Sums of squares for a spin-½ chain with XYY, ZZ, X and Z terms

Each site n ∈ ℤ has a spin ½, with Pauli matrices Xₙ, Yₙ, Zₙ, and

H = Σₙ [XₙYₙ₊₁Yₙ₊₂ − ZₙZₙ₊₁ + 0.5 (Xₙ + Zₙ)].

Bound the ground-state energy per site, e, by writing H as a constant plus squares.

Bounds are rounded outwards (lower ones down, upper ones up). Gaps come from the printed numbers.

Term by term, e ≥ −3. Anticommuting terms do better, with a term shared among its translates where that helps: ((1/3)X₁Y₂Y₃ + (1/3)X₂Y₃Y₄ + (1/3)X₃Y₄Y₅ + 0.5Z₃)² = 7/12 and (−Z₁Z₂ + 0.5X₁)² = 1.25, so e ≥ −√(7/12) − √1.25 ≥ −1.882.

A square A†A has a nonnegative mean, and a Pauli string's lies in [−1, 1]. Write ≃ for equality once summed over translates.
A = 4 + X₃ + 2Z₃ − 2Z₃Z₄ + 2X₁Y₂Y₃ has A†A = 29 + 8X₃ + 16Z₃ − 8Z₄ − 16Z₃Z₄ + 16X₁Y₂Y₃ ≃ 29 + 8X₁ + 8Z₁ − 16Z₁Z₂ + 16X₁Y₂Y₃.
The summand of H is then ≃ 0.0625 A†A − 1.8125, so e ≥ −1.8125.

A better choice:
B = 12 + 4X₃ + 3Z₃ − 8Z₃Z₄ + 4X₁Y₂Y₃ has B†B = 249 + 96X₃ + 72Z₃ − 48Z₄ − 192Z₃Z₄ + 96X₁Y₂Y₃ ≃ 249 + 96X₁ + 24Z₁ − 192Z₁Z₂ + 96X₁Y₂Y₃.
C = 11 + 9Z₃ + 4X₁Y₂Y₃ + 4X₂Y₃Y₄ + 4X₃Y₄Y₅ has C†C = 250 + 198Z₃ + 88X₁Y₂Y₃ + 88X₂Y₃Y₄ + 88X₃Y₄Y₅ ≃ 250 + 198Z₁ + 264X₁Y₂Y₃.
The summand of H is then ≃ 0.00521 B†B + 0.00189 C†C − 1.76979 − 0.00016 X₁ + 0.00074 Z₁ + 0.00032 Z₁Z₂ + 0.00088 X₁Y₂Y₃, so e ≥ −1.76979 − 0.00016 − 0.00074 − 0.00032 − 0.00088 = −1.77189.

Matrix-product states of bond dimension χ give e ≤ −1.619 (χ = 2), −1.6831 (χ = 4) and −1.6833 (χ = 8 to 32). From its unrounded means, the best has ⟨B†B⟩ = 12.91 and ⟨C†C⟩ = 10.4. With their weights these contribute 0.0673 + 0.0197 = 0.0870 to its excess of about 0.0886 over −1.77189, and the leftover strings the rest. The best product state found has −1.5499, which puts the correlation energy at about 0.1334. Gaps to −1.6833 below are fractions of that.

A semidefinite program finds the best squares built from all strings, of limited length, in a window of sites, with leftover terms of H bounded by their size:

most factors | most sites spanned | window | strings | e ≥ | gap | time
1 | 1 | 4 | 13 | −2.551 | 650% | 0.02 s
1 | 1 | 12 | 37 | −2.551 | 650% | 0.04 s
2 | 2 | 4 | 40 | −1.749 | 49% | 0.04 s
2 | 2 | 10 | 112 | −1.698 | 11% | 0.5 s
2 | 3 | 6 | 100 | −1.695 | 8.8% | 0.3 s
3 | 3 | 4 | 112 | −1.701 | 13% | 0.3 s
3 | 3 | 6 | 208 | −1.6923 | 6.7% | 3 s
2 | 3 | 10 | 184 | −1.6890 | 4.3% | 3 s

So −1.6890 ≤ e ≤ −1.6833. The lower bound comes from the row (2, 3, 10), by a separate certificate that is not printed. The row (2, 3, 6) falls from −1.695 to −1.707 when the squares may not use Yₙ anywhere, −1.704 without Xₙ, −1.701 without XₙYₙ₊₁, −1.698 without ZₙYₙ₊₁, −1.697 without XₙZₙ₊₁, −1.696 without ZₙXₙ₊₁, −1.696 without YₙZₙ₊₁ and −1.696 without ZₙZₙ₊₁. Other strings, which it uses no more than these, were not tested.

uncertified mean | best row's optimum | trial state
XₙYₙ₊₁Yₙ₊₂ | −0.273 | −0.251
ZₙZₙ₊₁ | 0.892 | 0.897
Xₙ | −0.195 | −0.196
Zₙ | −0.855 | −0.875